Free energy of the Ising model with couplings of both signs in a field on the triakis triangular lattice with two types of bond

The infinite triakis triangular lattice has sites A, B and C in each cell (x,y). With a bare letter meaning cell 0, the bonds of type 1 are the translates of A–B, A–B(−1,0), A–B(0,−1), B–B(1,0), B–B(0,1) and B–B(1,−1); those of type 2 are the translates of B–C, B–C(−1,0) and B–C(0,−1). Each site has a spin + or −, and δᵢⱼ is 1 for equal spins and 0 otherwise, while uᵢ is 1 for + and 0 for −. The Boltzmann weight has a factor (3/5)^δᵢⱼ for each bond of type 1, (3/2)^δᵢⱼ for each bond of type 2 and (3/2)^uᵢ for each site. Up to a shift of the energy's zero, that is H = −ΣJσᵢσⱼ − hΣσᵢ with βJ₁ = −0.255, βJ₂ = 0.203 and βh = 0.203. Z sums these weights on a box of N sites with free boundaries. Bound p = lim (ln Z)/N, which is −βf per site.

Bounds are rounded outwards (lower ones down, upper ones up). Gaps and percentages come from the printed numbers.

Give the states +, − independent probabilities (4/7, 3/7) on A; (5/9, 4/9) on B; (5/8, 3/8) on C. By Gibbs–Bogoliubov, p is at least any state's entropy plus its mean log weight, here 0.6771 + 1.0141 ln(3/5) + (37/72) ln(3/2) + 0.5840 ln(3/2), so p ≥ 0.6042.

Order the sites by y, then x, then letter, and write the weight as a product of one factor W per site, which depends on that site and on a few earlier ones, its shield. Summing over the last site turns its W into a number R(shield), and so on backwards, so each site multiplies Z by between min R and max R. Moving a positive factor from some sites in one W to their translates in another leaves p unchanged, and can make R more even. Each site is numbered 0, and its shield 1, 2, … is the first k of its list, but always includes those before the semicolon, with which it interacts.
A: B(−1,0), B(0,−1); B(1,−1), C(−1,0), C(0,−1), B(2,−1), C(1,−1), B(3,−1), B(−2,0), C(2,−1)
B: A, C(−1,0), B(−1,0), B(1,−1), C(0,−1), B(0,−1); B(2,−1), C(1,−1), B(3,−1), B(−2,0)
C: B; B(2,−1), B(1,−1), C(1,−1), B(3,−1), B(−1,0), C(2,−1), C(−1,0), B(4,−1), B(−2,0)

With nothing moved, only the sites that interact with site 0 matter.
A: W = (3/5)^(δ₀₁ + δ₀₂) · (3/2)^u₀, so R(++) = 27/50 + 1 = 77/50, R(+−) = R(−+) = 9/10 + 3/5 = 3/2, R(−−) = 3/2 + 9/25 = 93/50.
B: W = (3/5)^(δ₀₁ + δ₀₃ + δ₀₄ + δ₀₆) · (3/2)^(u₀ + δ₀₂ + δ₀₅). The 64 sums run from R(+++++−) = 0.729 + 0.600 = 1.329 to R(−+−−+−) = 3.375 + 0.130 = 3.505.
C: W = (3/2)^(u₀ + δ₀₁), so R(+) = 9/4 + 1 = 13/4, R(−) = 2×3/2 = 3.
Hence, rounding outwards, 3/2 × 1.329 × 3 ≤ e^(3p) ≤ 93/50 × 3.505 × 13/4, and 0.596 ≤ p ≤ 1.018.

At k = 1, move factors from 1,2 of A to 0,4 of B; 3,6 of B to 0,4 of B; 4,5 of B to 0,2 of B; 5,6 of B to 0,1 of C; 1 of A to 0 of B; 2 of A to 0 of B and 3 of B to 0 of B.
A: W = (3/5)^(δ₀₁ + δ₀₂) · (3/2)^u₀ · (8/9)^δ₁₂ · (11/10)^(u₁ + u₂), so R(++) = 0.5808 + 1.0756 ≈ 1.656, R(+−) = R(−+) = 0.990 + 0.660 = 1.650, R(−−) = 1.333 + 0.320 = 1.653.
B: W = (3/5)^(δ₀₁ + δ₀₃ + δ₀₄ + δ₀₆) · (3/2)^(u₀ + δ₀₂ + δ₀₅) · (9/8)^δ₀₄ · (7/6)^(δ₀₄ − δ₃₆) · (5/6)^(δ₀₂ − δ₄₅) · (8/7)^δ₅₆ · (10/11)^(2u₀) · (11/12)^(u₀ − u₃). The 64 sums run from R(+−−−+−) = 0.8766 + 0.3038 ≈ 1.180 to R(+−++++) = 0.372 + 1.603 = 1.975.
C: W = (3/2)^(u₀ + δ₀₁) · (7/8)^δ₀₁, so R(+) = 63/32 + 1 = 95/32, R(−) = 3/2 + 21/16 = 45/16.
Hence, rounding outwards, 1.650 × 1.180 × 45/16 ≤ e^(3p) ≤ 1.657 × 1.975 × 95/32, and 0.566 ≤ p ≤ 0.758.

Next, arbitrary moved factors are optimized for each side separately, the lower one by a local search. The upper bound is then the Markov entropy decomposition, which replaces the entropy per site by that of a site given its shield. Gaps are relative to Δ = p − 0.5878, the gain over uniformly random states, which is 0.0753 at the midpoint of the best bounds.
k | shield states | p ≥ | p ≤ | gap/Δ | time
1 | 70 | 0.633 | 0.693 | 80% | 0.2 s
2 | 72 | 0.633 | 0.693 | 80% | 0.2 s
3 | 80 | 0.640 | 0.691 | 68% | 0.2 s
4 | 96 | 0.648 | 0.679 | 41% | 0.2 s
6 | 192 | 0.655 | 0.671 | 21% | 0.2 s
8 | 768 | 0.6611 | 0.6652 | 5.4% | 1 s
10 | 3,072 | 0.6613 | 0.6648 | 4.6% | 29 s

Adding C(−1,0) for A and C(1,−1) for C at k = 4 divides the gap by 1.6, while adding B(2,−1) for C at k = 2 doesn't change it to the digits shown. The Bethe approximation, 0.6867, lies 29% of Δ above the best upper bound. At k = 6, the upper bound is 1.018 with nothing moved, 0.900 with one-site factors, 0.673 with pairs, 0.672 with triples and 0.671 with four-site factors, as with all factors.

The local distribution that attains the k = 10 upper bound has, uncertified, ⟨δᵢⱼ⟩ = 0.430 on type 1, ⟨δᵢⱼ⟩ = 0.578 on type 2 and ⟨uᵢ⟩ = 0.572, against 0.507, 0.514 and 0.584 in the product state. With the weight (3/2)^(uᵢ) changed to w^(uᵢ), w = 5/4 gives p ≤ 0.5633 and w = 9/5 gives p ≤ 0.7720. As p is convex in ln w, with slope ⟨uᵢ⟩, chords to p ≥ 0.6613 prove 0.537 ≤ ⟨uᵢ⟩ ≤ 0.608, averaged over sites.